Error bounds on the number of promoted electrons in NF⁺

NF⁺ has a bond of 1.18 Å, with z pointing from N to F. Ĥ is the Coulomb Hamiltonian of 11 electrons (4 more are frozen) in 8 orbitals: 3σ² 4σ² 1π⁴ 5σ² 2π¹ of Hartree–Fock (ROHF) in cc-pVTZ, and the 2 virtual combinations closest to the STO-3G space. Its rounded integrals define a finite-basis problem, not the continuum one. Energies are in mEh, with totals counted from E(ROHF) = −153.382 Eh. The spin-averaged Fock levels are 3σ −2255 (73% on F), 4σ −1492 (60% on F), 1π −1234/−1199, 5σ −1155 (73% on N), 2π −616/−325 and 6σ 190 (61% on N). Percentages are uncertified weights of orbitals on atoms and, below, of vectors in excitations i → a of the ROHF determinant (only the largest are listed).

ψ is the lowest of 252 ²B₁ states (in C₂v), and A is the number of promoted electrons, the total occupation of the orbitals that ROHF leaves empty. Operators are projected on these states. Atomic orbitals are the valence STO-3G functions, projected on the active orbitals and Löwdin-orthogonalized. Enclose ⟨A⟩ in ψ from the means E, a and standard deviations σ, Δ of Ĥ, A in trial states φ: configuration interaction truncated by excitation rank. A sharp floor under the second level may be used. Bounds are rounded outwards. Widths are taken from the printed bounds; other table entries, intermediate steps and diagnostics use unrounded values.

As an exception, ratios quoted in the text come from the printed numbers. Bounds on sin θ are rounded up, and the worst-case cos θ down.

The one-electron matrix of A has the rounded eigenvalues 0 (×6), 1 (×2). Filling the unrounded ones from either end with 6 up spins and 5 down spins gives A₋ = 0 ≤ A ≤ A₊ = 4. The determinant is an eigenstate of A, with Δ = 0, and its σ² = 432² is 22% 1π 5σ → 2π 6σ, 15% 1π² → 2π² and 13% 3σ 1π → 2π 6σ. The second ²B₁ level (91% 1π → 2π), rounded down, is β = 258. A verified Cholesky factorization of Ĥ − β plus a rank-one term proves that only ψ lies below it (this step needs the whole matrix, and is not timed below).

Write ψ = φ cos θ + χ sin θ, with χ ⊥ φ. Any admixture of levels above β adds to the spread of φ's energy, so (Temple, Eckart) tan θ ≤ σ/(β − E), which for CISD is 156.7/(258 + 88.8): at worst, sin θ = 0.412 and cos θ = 0.9111. If B ⪰ 0 has mean b in φ, Cauchy–Schwarz gives ⟨B⟩ ≥ ⟨ψ|B|φ⟩²/b ≥ (b cos θ − Δ sin θ)²/b for a positive bracket (Weinhold). Here a = 0.090 and Δ = 0.3884. For B = A the bracket is 0.090×0.9111 − 0.3884×0.412 = −0.078, which adds nothing to A₋. For B = 4 − A the bracket is 3.910×0.9111 − 0.3884×0.412 = 3.402, so ⟨A⟩ ≤ 4 − 3.402²/3.910 ≈ 1.04.

The same steps for each trial state, with the milliseconds taken to find it, give:
φ | dimension | ms | E | σ | a | Δ | sin θ ≤ | lower | upper
ROHF | 1 | <0.1 | 0.0 | 432 | 0.000 | 0 | 0.859 | A₋ | 2.95
CIS | 10 | 0.3 | −2.4 | 429 | 0.003 | 0.0526 | 0.856 | A₋ | 2.98
CISD | 57 | 0.3 | −88.8 | 157 | 0.090 | 0.388 | 0.412 | A₋ | 1.04
CISDT | 152 | 1 | −94.2 | 71.1 | 0.103 | 0.420 | 0.198 | A₋ | 0.42
CISDTQ | 234 | 2 | −95.5 | 26.3 | 0.107 | 0.429 | 0.0741 | 0.05 | 0.20

The width at CISDTQ is 140% of 0.107, the distance from ROHF's 0 to the uncertified true 0.107.

Diagonalization (uncertified) gives E₀ = −95.66 and ⟨A⟩ = 0.1073, and locates the slack. For some of the trial states, the table compares the bound on sin θ that an exact E₀ would allow with the true value, and then shows what the error χ is made of and how much it changes ⟨A⟩:
φ | E − E₀ | Eckart's √((E − E₀)/(β − E₀)) | true sin θ | χ | cosine of χ and (A − a)φ | linear term, sin 2θ ⟨χ, Aφ⟩ | ⟨A⟩ − a
CISD | 6.8 | 0.14 | 0.053 | 66% triples | 0.26 | 0.011 | 0.018
CISDT | 1.5 | 0.065 | 0.022 | 85% quadruples | 0.14 | 0.0026 | 0.0042
CISDTQ | 0.14 | 0.020 | 0.0056 | 90% 5-fold excitations | 0.075 | 0.00036 | 0.00048

At CISDT, the bound on sin θ is 9.0 times the truth: it allows for an error only 354 above E₀, while the root-mean-square excitation is 3210. For CISDT, (A − a)φ is 82% doubles and χ mainly quadruples, and taking the two as parallel overstates the linear term 7.1-fold.

With CISDTQ's sin θ ≤ 0.0741, other observables are bounded too:
observable | range | ROHF | a | Δ | lower | upper
dipole moment μ_z, Σqz over all charges q, about the centre of nuclear charge (in D) | [−11.7, 23] | −1.3 | −0.8 | 3.88 | −1.5 | −0.1
spin population of N, n↑ − n↓ on that atom for the largest S_z | [−2, 3] | 0.89 | 0.89 | 0.652 | 0.78 | 1.00

Varying N–F, with new orbitals, CISDTQ gives:
N–F | β − E | σ | sin θ ≤ | range | a | Δ | lower | upper
1.00 Å | 524 | 19.5 | 0.0372 | [0, 4] | 0.066 | 0.340 | 0.042 | 0.097
1.18 Å | 354 | 26.3 | 0.0741 | [0, 4] | 0.11 | 0.429 | 0.05 | 0.20
1.40 Å | 209 | 24.1 | 0.115 | [0, 4] | 0.21 | 0.571 | 0.09 | 0.39
1.60 Å | 120 | 15.6 | 0.129 | [0, 4] | 0.39 | 0.725 | 0.22 | 0.64
1.90 Å | 47 | 6.14 | 0.130 | [0, 4] | 0.83 | 0.886 | 0.60 | 1.11